Lowest level of a quantum-well structure with 500 meV barriers

In this cross-section the outer rectangles reach to infinity. The inner columns are 8, 3 and 4 nm wide, and the inner rows, from the top, 5 and 3 nm high.

  1   [2]   3    4    5
 [6]  [7]  [8]   9   10
[11] [12] [13] [14]  15
 16  [17]  18   19   20

Brackets mark the well material, with V = 0 and effective mass m = 0.04. Elsewhere V = 500 meV and m = 0.08. Bound the lowest level E of −∇·c∇ + V in the plane, where c = (38.1/m) meV·nm², and its binding energy below the continuum of the quantum wells. Where is the coarse lower bound's slack?

Bounds, including those on the binding energy, are rounded outwards (lower ones down, upper ones up). Gaps and binding energies come from the printed bounds.

In meV and nm, c = 952.5 in the well and 476.3 outside. Motion along any one column or row costs at least that line's one-dimensional lowest level ε.

line | well widths | ε ≥
column 1, 6, 11, 16 | 8 nm | 67.1
column 2, 7, 12, 17 | unbounded | 0
column 3, 8, 13, 18 | 8 nm | 67.1
column 4, 9, 14, 19 | 3 nm | 207
column 5, 10, 15, 20 | no well | 500
row 1, 2, 3, 4, 5 | 8 nm | 67.1
row 6, 7, 8, 9, 10 | unbounded | 0
row 11, 12, 13, 14, 15 | unbounded | 0
row 16, 17, 18, 19, 20 | 8 nm | 67.1

The outermost lines put the continuum's edge between 67.194 and 67.195. With ε as the potential along the other axis, and the smaller c throughout, the adiabatic bound is E ≥ 25.8 by columns and 24.9 by rows. Hard walls around an 8 nm strip give E ≤ 952.5×π²/64 ≤ 146.9, too high to show binding.

Hersch's method gives each shared border its own number p, and adds p∫ψ² over that border to the energy on one side and −p∫ψ² on the other, which changes nothing in total. Each rectangle then separates into intervals with these Robin coefficients at their ends (c∂ψ/∂n + pψ = 0), and E is at least the lowest rectangle's level. The table gives each interval's two coefficients and its ground state, with rounded constants and coordinates measured within the rectangle, and adds up the exact levels, each rounded down.

rectangle | x ends: ground state | y ends: ground state | level ≥
1 | (open, −310): exp(0.651x) | (−340, open): exp(−0.714y) | 500 − 201.8 − 242.8 = 55.4
2 | (310, 420): sin(0.247(8−x) + 0.51) | (−100, open): exp(−0.105y) | 58.3 − 10.5 = 47.8
3 | (−420, 360): cosh(0.883(3−x) + 1.3) | (−190, open): exp(−0.399y) | 500 − 371.0 − 75.9 = 53.1
4 | (−360, 460): sinh(0.755(4−x) + 1.1) | (−290, open): exp(−0.609y) | 500 − 271.9 − 176.6 = 51.5
5 | (−460, open): exp(−0.966x) | (−30, open): exp(−0.0630y) | 500 − 444.4 − 1.9 = 53.7
6 | (open, −90): exp(0.0945x) | (60, 340): cos(0.244y − 0.25) | −8.6 + 56.9 = 48.3
7 | (90, 160): cos(0.165x − 0.52) | (20, 100): cos(0.150y − 0.14) | 25.8 + 21.4 = 47.2
8 | (−160, 440): sin(0.125(3−x) + 0.27) | (20, 190): cos(0.186y − 0.11) | 14.9 + 33.0 = 47.9
9 | (−440, 230): cosh(0.924(4−x) + 0.58) | (−130, 290): sinh(0.256(5−y) + 0.45) | 500 − 406.9 − 31.3 = 61.8
10 | (−230, open): exp(−0.483x) | (−400, 30): cosh(0.840(5−y) + 0.075) | 500 − 111.1 − 336.3 = 52.6
11 | (open, −90): exp(0.0945x) | (340, −60): cos(0.241y − 0.98) | −8.6 + 55.1 = 46.5
12 | (90, 160): cos(0.165x − 0.52) | (100, −20): cos(0.154y − 0.60) | 25.8 + 22.6 = 48.4
13 | (−160, 330): sin(0.0331(3−x) + 0.095) | (200, −20): cos(0.221y − 0.76) | 1.0 + 46.7 = 47.7
14 | (−330, 540): sinh(0.334(4−x) + 0.68) | (470, 130): cos(0.404y − 0.89) | −106.5 + 155.2 = 48.7
15 | (−540, open): exp(−1.13x) | (290, 400): cos(0.588y − 0.80) | 500 − 612.3 + 164.5 = 52.2
16 | (open, −310): exp(0.651x) | (open, −340): exp(0.714y) | 500 − 201.8 − 242.8 = 55.4
17 | (310, 410): sin(0.247(8−x) + 0.52) | (open, −100): exp(0.105y) | 57.9 − 10.5 = 47.4
18 | (−410, 50): cosh(0.868(3−x) + 0.12) | (open, −200): exp(0.420y) | 500 − 359.1 − 84.0 = 56.9
19 | (−50, 360): sin(0.209(4−x) + 0.27) | (open, −470): exp(0.987y) | 500 + 20.7 − 463.9 = 56.8
20 | (−360, open): exp(−0.756x) | (open, −290): exp(0.609y) | 500 − 272.2 − 176.6 = 51.2

Hence E ≥ 46.5, set by rectangle 11. Subdividing tightens this. Each row below uses the optimal p on its grid for the lower bound, and Rayleigh–Ritz with piecewise biquadratic functions for the upper one. Those end in exponential tails.

parts per inner side | per open side | numbers p | lower | upper | gap/binding | time
1 | 1 | 31 | 47.92 | 63.25 | 100% | 6 ms
2 | 2 | 142 | 51.09 | 52.28 | 7.7% | 20 ms
4 | 4 | 604 | 51.58 | 51.86 | 1.8% | 50 ms
8 | 8 | 2488 | 51.757 | 51.828 | 0.46% | 0.3 s
16 | 17 | 10676 | 51.807 | 51.826 | 0.12% | 2.0 s

It binds by 15.368 to 15.388 meV (the table divides by the first), where the adiabatic bound allows 41.4 and the certificate 20.7.

With undivided rectangles, the best p makes all 20 levels equal, and their Lagrange multipliers act as probabilities. On the best trial state the 20 inequalities have a total slack of 51.826 − 47.92 ≈ 3.9. The shares, uncertified, are:

rectangle | multiplier | trial probability | slack
7 | 23.9% | 27.6% | 3.4%
17 | 17.0% | 15.9% | 6.6%
2 | 16.8% | 15.7% | 6.2%
12 | 13.4% | 15.4% | 2.8%
6 | 14.3% | 11.8% | 5.2%
11 | 7.2% | 5.9% | 3.6%
8 | 2.8% | 2.9% | 2.0%
13 | 1.7% | 1.7% | 1.6%
16 | 0.8% | 0.8% | 26.8%
1 | 0.8% | 0.8% | 26.7%
18 | 0.4% | 0.5% | 6.7%
3 | 0.4% | 0.5% | 6.2%
9 | 0.2% | 0.2% | 1.4%
the other seven together | 0.3% | 0.3% | 0.8%